Effective mass along ∇z from the ground state's density, in a face-centred orthorhombic lattice with space group Fdd2

In the infinite continuum, H = −∇² + (∇²√ρ)/√ρ has ground state √ρ, where

ρ = 1 + 0.35 C₁ − 0.35 C₂
C₁ = cos(x + y) cos z + cos(x − y) sin z
C₂ = cos 2x cos 2z

The coordinates are the phases of the reciprocal basis vectors, in which ∇² = ∂x² + 1.5∂y² + 2∂z². For small k along ∇z the lowest band is φ|k|². Bound φ = m/m*, which is also a mean-field condensate's superfluid fraction at this density.

Bounds are rounded outwards (lower ones down, upper ones up). Percentages come from the printed numbers.

For periodic u, the state √ρ exp(iκ(z + u)) has energy κ²J, where J = ⟨ρ|∇(z + u)|²⟩ is a mean over the cell. The best u is exact to order κ², so φ = min J/2. Subdividing the cell proves 0.26 ≤ ρ ≤ 1.74, so φ ≥ 0.26. By Cauchy–Schwarz, any conserved current also gives a lower bound. A uniform one gives φ ≥ 1/⟨1/ρ⟩ ≥ 0.88, and straight streamlines (Leggett) the mean of each line's harmonic mean, φ ≥ 0.89. At fixed z, ρ averages to 1, so no u(z) improves on φ ≤ 1.

Any u has a residual r = ∇·ρ∇(z + u), and correcting it would lower J by exactly ⟨r (−∇·ρ∇)⁻¹ r⟩. Replacing ρ there by its extremes puts the minimum between J − R/0.26 and J − R/1.74, where R = ⟨r (−∇²)⁻¹ r⟩. These eleven waves are needed, with −∇²f = tf:

wave | t | mean square
f₁ = cos(x + y) sin z − cos(x − y) cos z | 4.5 | 1/2
f₂ = cos 2x sin 2z | 12 | 1/4
f₃ = cos(x + y) cos z + cos(x − y) sin z | 4.5 | 1/2
f₄ = cos 2x cos 2z | 12 | 1/4
f₅ = cos(3x + y) sin z + cos(3x − y) cos z | 12.5 | 1/2
f₆ = cos 2y cos 2z | 14 | 1/4
f₇ = sin 2x sin 2y sin 2z | 18 | 1/8
f₈ = cos(x + y) cos 3z − cos(x − y) sin 3z | 20.5 | 1/2
f₉ = cos(3x + y) sin 3z − cos(3x − y) cos 3z | 28.5 | 1/2
f₁₀ = sin 4z | 32 | 1/2
f₁₁ = cos 4x sin 4z | 48 | 1/4

∇z·∇C₁ = −2 f₁ and ∇z·∇C₂ = −4 f₂. So u = 0 has r = −0.7 f₁ + 1.4 f₂ and R = 0.7²×(1/2)/4.5 + 1.4²×(1/4)/12 ≈ 0.09528, giving 0.816 ≤ φ ≤ 0.973, which gains nothing from below. Next vary u in f₁ and f₂.

−∇·(C₁∇f₁) = −3 f₄ − (7/2) f₆ − (9/2) f₇
−∇·(C₂∇f₁) = (3/8) f₃ − (5/8) f₅ − (13/8) f₈ + (21/8) f₉
−∇·(C₁∇f₂) = (3/2) f₃ + (5/2) f₅ − (7/2) f₈ + (9/2) f₉
−∇·(C₂∇f₂) = 4 f₁₀ + 6 f₁₁

With coefficients c₁ and c₂, J = 2 + 0.7 c₁ − 0.7 c₂ + 2.25 c₁² + 3 c₂². Near its minimum, u = −0.16 f₁ + 0.12 f₂ has J ≈ 1.9048 and
r = 0.02 f₁ − 0.04 f₂ − 0.084 f₃ − 0.168 f₄ − 0.07 f₅ − 0.196 f₆ − 0.252 f₇ + 0.238 f₈ − 0.336 f₉ + 0.168 f₁₀ + 0.252 f₁₁.
Then R ≈ 0.00691 (its largest parts being 29% from f₉, 20% from f₈ and 11% from f₃), so 0.939 ≤ φ ≤ 0.951. The best u has the symmetry of ∇z·∇ρ, and all such waves up to a cutoff give:

symmetrized waves in u | J/2 ≤ | φ ≥ | φ ≤ | width/(1 − φ) | time
5 with t ≤ 12 | 0.9518 | 0.9414 | 0.9502 | 17% | 1 ms
14 with t ≤ 18 | 0.9511 | 0.9429 | 0.9499 | 14% | 1 ms
33 with t ≤ 36 | 0.9490 | 0.9475 | 0.9488 | 2.5% | 5 ms
75 with t ≤ 62 | 0.94856 | 0.94832 | 0.94852 | 0.39% | 3 ms
167 with t ≤ 106 | 0.948488 | 0.948448 | 0.948482 | 0.066% | 3 ms
370 with t ≤ 180.5 | 0.9484743 | 0.9484722 | 0.9484740 | 0.0035% | 8 ms

So 1.0543251 ≤ m*/m ≤ 1.0543272. Second order in ρ − 1 gives 1 − 0.09528/2, which is provably too high, by about 7.5% of 1 − φ. Along ∇x, φ lies in [0.9746, 0.9747], so that direction is lighter. Along ∇y, φ lies in [0.9786, 0.9787], so that direction is lighter.

Changing the modulation gives:

ρ | second order | certified φ
1 + 0.175 C₁ − 0.175 C₂ | 0.9881 | [0.9878, 0.9879]
1 − 0.35 C₂ | 0.9796 | [0.9792, 0.9793]
1 + 0.35 C₁ | 0.9728 | [0.9719, 0.9720]